CN¹²⁺ at a bond length of 1, 4fδ state: a lower bound for an excited state, by cutting at its nodes

An electron moves around two fixed nuclei on the z axis: A, of charge 7, at z = −0.5, and B, of charge 6, at z = 0.5. Its distances are a from A and b from B. In atomic units, without the constant Coulomb energy between A and B,
  H = −∇²/2 + V, with V = −7/a − 6/b.
Use the prolate spheroidal coordinates λ = a + b and μ = a − b, and let p = λ² − μ², so that λ ≥ 1, −1 ≤ μ ≤ 1 and V = 2μ/p − 26λ/p. The eigenfunctions with angular momentum 2 about the axis can be taken to be (x + iy)² times a function of λ times a function of μ. E is the energy of the one with no nodes in λ and one node in μ, named here by its united-atom limit. Numerically, E ≈ −5.17879 (computed). The task is to prove E ≥ −5.185 without a basis set.

With the factor (x + iy)² taken out, 0.5p(H + 5.185) acts as the sum of
  L = −(λ² − 1)∂²/∂λ² − 6λ∂/∂λ + 2.5925λ² − 13λ and
  M = −(1 − μ²)∂²/∂μ² + 6μ∂/∂μ + μ − 2.5925μ².
Let F be L's eigenvalue with no nodes, and G be M's with one node. If −5.185 is replaced by a higher energy, F + G falls, because p > 0, and it vanishes at E. So the claim is that F + G ≥ 0. Numerically F ≈ −5.1040 and G ≈ 5.1239, so the two lower bounds can afford to lose 0.0199 between them.

To bound an eigenvalue with n nodes, cut the range at any n points. Vanishing there is n conditions, so by the min–max principle the eigenvalue is at least the lowest of the pieces' own lowest eigenvalues, for functions that vanish at the cuts. Nothing is lost if the cuts are at the true nodes. By Barta's inequality, a piece's lowest eigenvalue is at least the infimum of w = Lφ/φ, or Mφ/φ, for any smooth φ that is positive inside it. Take φ to be exp(−S) times a factor that vanishes at the cuts, with separate coefficients in S on each piece. Each round works on one variable, and first tries moving its cuts, if any are free to move. If there are none, or that wins back too little of the loss, it adds a term instead. The terms to try are drawn at random from a short list, with some constants sized from the computed mean of λ. They are judged by the total over the pieces, since moving the cuts can share out a gain. Optimized values are only computed. The losses come from the printed numbers, as does the final percentage, which is rounded up.

λ needs no cut.
On λ ≥ 1, with φ = exp(−αλ),
  w = −α²(λ² − 1) + (6α − 13)λ + 2.5925λ².
The best choice is α ≈ 1.27, for which inf w ≈ −5.77.

First cut μ at the node of the united atom's spherical harmonic, μ = 0.
On −1 ≤ μ ≤ 0, with φ = −μ exp(−αμ),
  w = 2α(1 − μ²)/μ + 6 − α²(1 − μ²) + (1 − 6α)μ − 2.5925μ².
The best choice is α ≈ 0.000, for which inf w ≈ 2.41.
On 0 ≤ μ ≤ 1, with φ = μ exp(−αμ),
  w = 2α(1 − μ²)/μ + 6 − α²(1 − μ²) + (1 − 6α)μ − 2.5925μ².
The best choice is α ≈ 0.000, for which inf w ≈ 4.41.

Round 1. The bounds lose 0.67 on F and 2.7 on G, so work on G. The lowest piece is −1 ≤ μ ≤ 0. A piece's level rises as it shrinks, so adjust the cut numerically, towards equal bounds. Rounded, the new cut is at μ = −0.04, and inf w on the pieces is 3.38 and 3.46.

Round 2. The bounds lose 0.67 on F and 1.7 on G, so work on G. An attempt to move the cut gains little. The piece whose bound is furthest below its own computed level is −0.04 ≤ μ ≤ 1, where the best S is about 0.121μ, for which w is 6.0, 5.9, 5.4, 4.8 and 3.9 at μ = 0, 0.2, 0.5, 0.7 and 0.9. Try another term in S:
  term | inf w on each piece
  μ⁶ | 4.543, 4.651
  μ⁴ | 4.748, 4.871
  ln(2 − μ) | 5.009, 5.123
  μ³ | 4.879, 5.013
Keep ln(2 − μ), which has the highest total, so that S = αμ + β ln(2 − μ).

Round 3. The bounds lose 0.67 on F and 0.11 on G, so work on F. The best S is about 1.27λ, for which w is −3.12, −5.07, −5.22, 15.44 and 143.73 at λ = 1.1, 1.9, 3.5, 7.4 and 15.1. Try another term in S:
  term | inf w
  1/(1 + λ) | −5.208
  1/(3 + λ) | −5.155
  λ³ | not tried, as it would send w to −∞ for large λ
  λ² | not tried, as it would send w to −∞ for large λ
Keep 1/(3 + λ), so that S = αλ + β/(3 + λ).

Round 4. The bounds lose 0.051 on F and 0.11 on G, so work on G. The lowest piece is −1 ≤ μ ≤ −0.04. A piece's level rises as it shrinks, so adjust the cut numerically, towards equal bounds. Rounded, the new cut is at μ = −0.0445, and inf w on the pieces is 5.065 and 5.065.

Round 5. The bounds lose 0.051 on F and 0.059 on G, so work on G. An attempt to move the cut gains little. The piece whose bound is furthest below its own computed level is −0.0445 ≤ μ ≤ 1, where the best S is about 0.5447μ + 0.84 ln(2 − μ), for which w is 5.379, 5.269, 5.085, 5.099 and 5.471 at μ = 0, 0.2, 0.5, 0.7 and 0.9. Try another term in S:
  term | inf w on each piece
  μ⁶ | 5.0872, 5.1072
  ln(1 + μ²) | 5.0941, 5.1424
  1/(2 − μ) | 5.0920, 5.1266
  1/(2 + μ) | 5.0909, 5.1419
Keep ln(1 + μ²), which has the highest total, so that S = αμ + β ln(2 − μ) + γ ln(1 + μ²).

Round 6. The bounds lose 0.051 on F and 0.030 on G, so work on F. The best S is about 1.56266λ + 9.18/(3 + λ), for which w is −4.615, −5.114, −5.100, −5.147 and −0.078 at λ = 1.1, 1.9, 3.5, 7.4 and 15.1. Try another term in S:
  term | inf w
  ln(3 + λ) | −5.1197
  ln(λ) | −5.1071
  1/(1 + λ) | −5.1092
  1/λ | −5.1130
Keep ln(λ), so that S = αλ + β/(3 + λ) + γ ln(λ).

Round 7. The bounds lose 0.0031 on F and 0.030 on G, so work on G. The lowest piece is −1 ≤ μ ≤ −0.0445. A piece's level rises as it shrinks, so adjust the cut numerically, towards equal bounds. Rounded, the new cut is at μ = −0.0465, and inf w on the pieces is 5.1194 and 5.1199.

The bounds are now about −5.1071 and 5.1194, whose sum is safely positive. So it is enough to prove F ≥ −5.113 and G ≥ 5.113. On each piece, try subsets of the terms, and keep the fewest that leave room for rounding. Round their coefficients one at a time, optimizing the rest again. With these rounded coefficients, each piece's inequality is one for a polynomial on an interval, and is proved by Bernstein subdivision:
  λ ≥ 1: φ = exp(−S) with S = 1.57λ + 4.9/(3 + λ) − 0.38 ln(λ) gives w ≥ −5.113
  −1 ≤ μ ≤ −0.0465: φ = (−0.0465 − μ) exp(−S) with S = 1.26μ + 2.3 ln(2 − μ) + 0.09 ln(1 + μ²) gives w ≥ 5.113
  −0.0465 ≤ μ ≤ 1: φ = (0.0465 + μ) exp(−S) with S = 0.365μ + 0.47 ln(2 − μ) − 0.09 ln(1 + μ²) gives w ≥ 5.113
Hence F + G ≥ 0, and E ≥ −5.185, which is within 0.12% of the computed E.